Rydberg blockade on a king's graph with vacancies (18 atoms), at detuning Δ = 4

18 atoms sit on a square grid of spacing 1 (dots are empty):
  1  2  3  .  4  .
  .  5  6  7  8  9
  . 10 11 12  . 13
 14 15 16  . 17 18
A radius of 1.6 blockades 39 pairs. No such pair may be doubly excited. In units of half the Rabi frequency, H = −Σ σˣᵢ − Δk on the allowed configurations, where k counts excited atoms and Δ = 4. Bound the lowest energy E₀.

Bounds, including those on Hψ/ψ, ⟨k⟩ and the cliques' levels, are rounded outwards (lower ones down, upper ones up). Widths come from the printed bounds.

Keeping the blockade only inside the cliques {1,2,5}, {3,6,7}, {4,8,9}, {10,14,15}, {11,12,16}, {13,17,18} enlarges the space, which can only lower the energy. Each clique is then a superatom whose drive grows as √size, with lowest level −(4 + √(16 + 4×3))/2 > −4.646, so E₀ ≥ −6×4.646 = −27.876.

Off-diagonal elements are ≤ 0, so E₀ ≥ min Hψ/ψ for any ψ > 0 (Barta). The N(k) configurations with k excitations leave at most F(k) atoms free to be excited. Take ψ = 1.54ᵏ. Then Hψ/ψ (last column) is lowest for an excited set that leaves the most free:
k | N | such a set | its free atoms | F | −k/1.54 − 4k − 1.54F ≥
0 | 1 | {} | {1…18} | 18 | −27.72
1 | 18 | {1} | {3,4,6…18} | 15 | −27.75
2 | 114 | {1,3} | {4,8…18} | 12 | −27.78
3 | 321 | {1,3,4} | {10…18} | 9 | −27.81
4 | 411 | {1,3,4,13} | {10,11,12,14,15,16} | 6 | −27.84
5 | 214 | {1,3,4,11,14} | {13,17,18} | 3 | −27.87
6 | 36 | {1,3,4,10,12,13} | {} | 0 | −27.9
So this ψ gives E₀ ≥ −27.90. From above, ψ = 3.6ᵏ weights the rows by N×12.96ᵏ, mostly k = 4 (4.4%), k = 5 (30.0%) and k = 6 (65.3%). The unrounded weights give ⟨k⟩ ≥ 5.603, so E₀ ≤ −(4 + 2/3.6)⟨k⟩ ≤ −25.52.

Now let ψ be any function of k. Barta gives E₀ ≥ −27.88 if every ratio r(k) = ψ(k+1)/ψ(k) has F(k)r(k) ≤ 27.88 − 4k − k/r(k−1). Rounding each down:
  r(0) = 27.88/18 → 1.548
  r(1) = (27.88 − 4 − 1/1.548)/15 → 1.548
  r(2) = (27.88 − 8 − 2/1.548)/12 → 1.549
  r(3) = (27.88 − 12 − 3/1.549)/9 → 1.549
  r(4) = (27.88 − 16 − 4/1.549)/6 → 1.549
  r(5) = (27.88 − 20 − 5/1.549)/3 → 1.55
and finally 27.88 − 24 − 6/1.55 ≈ 0.0090 ≥ 0. This is a tridiagonal eigenproblem with squared off-diagonals (k+1)F(k) = 18, 30, 36, 36, 30, 18. Rayleigh's upper bound replaces F(k) by its mean (k+1)N(k+1)/N(k), giving 18, 2²×114/18 ≈ 25.3, 3²×321/114 ≈ 25.3, 4²×411/321 ≈ 20.5, 5²×214/411 ≈ 13.0, 6²×36/214 ≈ 6.06.

Barta's and Rayleigh's bounds, each optimized separately, with parameters counted after symmetry and widths relative to the 2.4909 that driving provably gains below −24:
  ψ(k), from the two tridiagonal eigenvalues (6 parameters): [−27.8746, −25.5545], 93%
  a factor per excited atom (18 parameters): [−27.6987, −26.4087], 52%
  × a function of k (23 parameters): [−27.5494, −26.4094], 46%
  × a factor per free atom (38 parameters, 0.2 s): [−26.7062, −26.4795], 9.1%
  × pair factors at distance 2 in the blockade graph (78 parameters, 0.8 s): [−26.6506, −26.4817], 6.8%
  eigenvector (all 1115 configurations): [−26.4910, −26.4909]

Eigenvectors also give E₀ ≥ −25.1273 at Δ = 3.75 and −27.8673 at 4.25. By concavity in Δ, the ground state's ⟨k⟩ lies between 4(26.4909 − 25.1273) = 5.4544 and 4(27.8673 − 26.4909) = 5.5056. So a measurement finds one of the 36 maximum independent sets with probability ≥ ⟨k⟩ − 5 ≥ 0.4544 (numerically 0.58).